Dicke model of 10 + 10 + 4 qubits

Qubits with Pauli matrices X, Y, Z form groups of N = 10, 10 and 4, and Σₛ sums over group s. They couple to an untruncated mode through q = a + a† and yₛ = ΣₛXᵢ/√Nₛ. In units of a's quantum,
H = a†a + 0.125Σ₁Zᵢ + 0.5Σ₂Zᵢ + 2Σ₃Zᵢ + 0.6qy₁ + 0.3qy₂ + 0.4qy₃.
Enclose the ground energy E over all spin sectors, and ⟨q²⟩.

Bounds are rounded outwards (lower ones down, upper ones up), and product states' energies are rounded up. Gaps come from the printed numbers.

With |A|² = A†A, a†a = |a − a†|²/4 + q²/4 − 1/2, so the commuting coordinates x = (q, y₁, y₂, y₃) have the potential xᵀKx/4, with K = [1, 1.2, 0.6, 0.8; 1.2, 0, 0, 0; 0.6, 0, 0, 0; 0.8, 0, 0, 0]. The qubits' splittings are Δ = 0.25, 1, 4. If each group were an oscillator (Holstein–Primakoff), the squared frequencies would be the eigenvalues of diag(1, 0.25, 1, 4)(K + diag(0, 0.25, 1, 4)), so z⁴ − 18.0625z³ + 30.845z² − 3.44z − 5.28 = 0 and z ≈ −0.334, 0.601, 1.63, 16.2. A negative root means that ⟨X⟩ = 0 is unstable at large N, so there is no estimate. A product state with ⟨X⟩ = 0.994, 0.753, 0.516, and each mode in its best Gaussian state, gives E ≤ −19.3585. Ritz's method on 3185 permutation-symmetric states about it gives E ≤ −19.3990, a gain of C ≈ 0.0405.

From below, subtract |A|²/4 for one operator A on each mode and each qubit, as if the ground state were a Gaussian in x.
For a: A = (a − a†) + 0.932q + 1.43y₁ + 0.389y₂ + 0.184y₃. Its commutator leaves (0.932 − 1)/2 = −0.034.
For a qubit of group 1: A = −icY + 1.515(X − y₁/√10) + (0.034q + 0.085y₁ − 0.021y₂ − 0.001y₃)/√10. Its own X has the weight 1.515 + (0.085 − 1.515)/10 = 1.372, so c = 0.25/1.372 ≈ 0.18222 makes the commutator supply 0.125Z. In the sum over the group, Σ(X − y/√N)² = N − y² and its cross terms cancel, so the group costs 10(c² + 1.515²)/4 ≤ 5.8211.
For a qubit of group 2: A = −icY + 1.236(X − y₂/√10) + (0.209q − 0.476y₁ + 1.171y₂ − 0.009y₃)/√10. Its own X has the weight 1.236 + (1.171 − 1.236)/10 = 1.2295, so c = 1/1.2295 ≈ 0.81334, and the cost is 10(c² + 1.236²)/4 ≤ 5.4731.
For a qubit of group 3: A = −icY + 2.165(X − y₃/√4) + (0.292q − 0.124y₁ − 0.028y₂ + 2.156y₃)/√4. Its own X has the weight 2.165 + (2.156 − 2.165)/4 = 2.16275, so c = 4/2.16275 ≈ 1.8495, and the cost is 4(c² + 2.165²)/4 ≤ 8.1079.
Let W's rows be the linear forms in x that end each A. What is left of K is
K + diag(0, 1.515², 1.236², 2.165²) − WᵀW = [0.001275, 0.000042, 0.001603, 0.000875; 0.000042, 0.001148, −0.000561, 0.000025; 0.001603, −0.000561, 0.003909, −0.00069; 0.000875, 0.000025, −0.00069, 0.004951].
That is positive semidefinite, with the nonzero pivots 0.0013, 0.0011, 0.0016, 0.0023, so E ≥ −0.034 − 5.8211 − 5.4731 − 8.1079 = −19.4361.

With more digits, and with parts of W left out:
restriction | lower bound | gap/C | time
no x in the mode's A (adiabatic) | −19.859 | 11 | 10 ms
W diagonal | −21.587 | 54 | 10 ms
no q in the qubits' A | −19.545 | 3.6 | 10 ms
no y in the mode's A | −19.852 | 11 | 10 ms
no restriction | −19.4307 | 0.78 | 10 ms

Re-optimized squares give H + 0.01q² ≥ −19.076 and H − 0.01q² ≥ −19.8225. Subtracting E ≤ −19.399 and dividing shows 32.3 ≤ ⟨q²⟩ ≤ 42.35 in the ground state, where a's vacuum has 1.

With one thing changed, and C taken afresh in each row:
change | product state's ⟨X⟩ | its energy | oscillator estimate | E | gap/C
mode–qubit couplings × 0.25 | 0, 0, 0 | −14.250000 | −14.275878 | [−14.275560, −14.275523] | 0.0014
× 0.5 | 0.796, 0.162, 0.086 | −14.411 | unstable | [−14.506, −14.474] | 0.51
× 0.75 | 0.974, 0.473, 0.272 | −15.943 | unstable | [−16.016, −15.986] | 0.70
× 1.5 | 0.999, 0.947, 0.842 | −33.030 | unstable | [−33.094, −33.048] | 2.6
× 2 | 1, 0.984, 0.944 | −54.970 | unstable | [−55.034, −54.991] | 2.0
each N × 4 | 0.994, 0.753, 0.516 | −77.434 | unstable | [−77.505, −77.474] | 0.78
each N × 20 | 0.994, 0.753, 0.516 | −387.171 | unstable | [−387.242, −387.211] | 0.78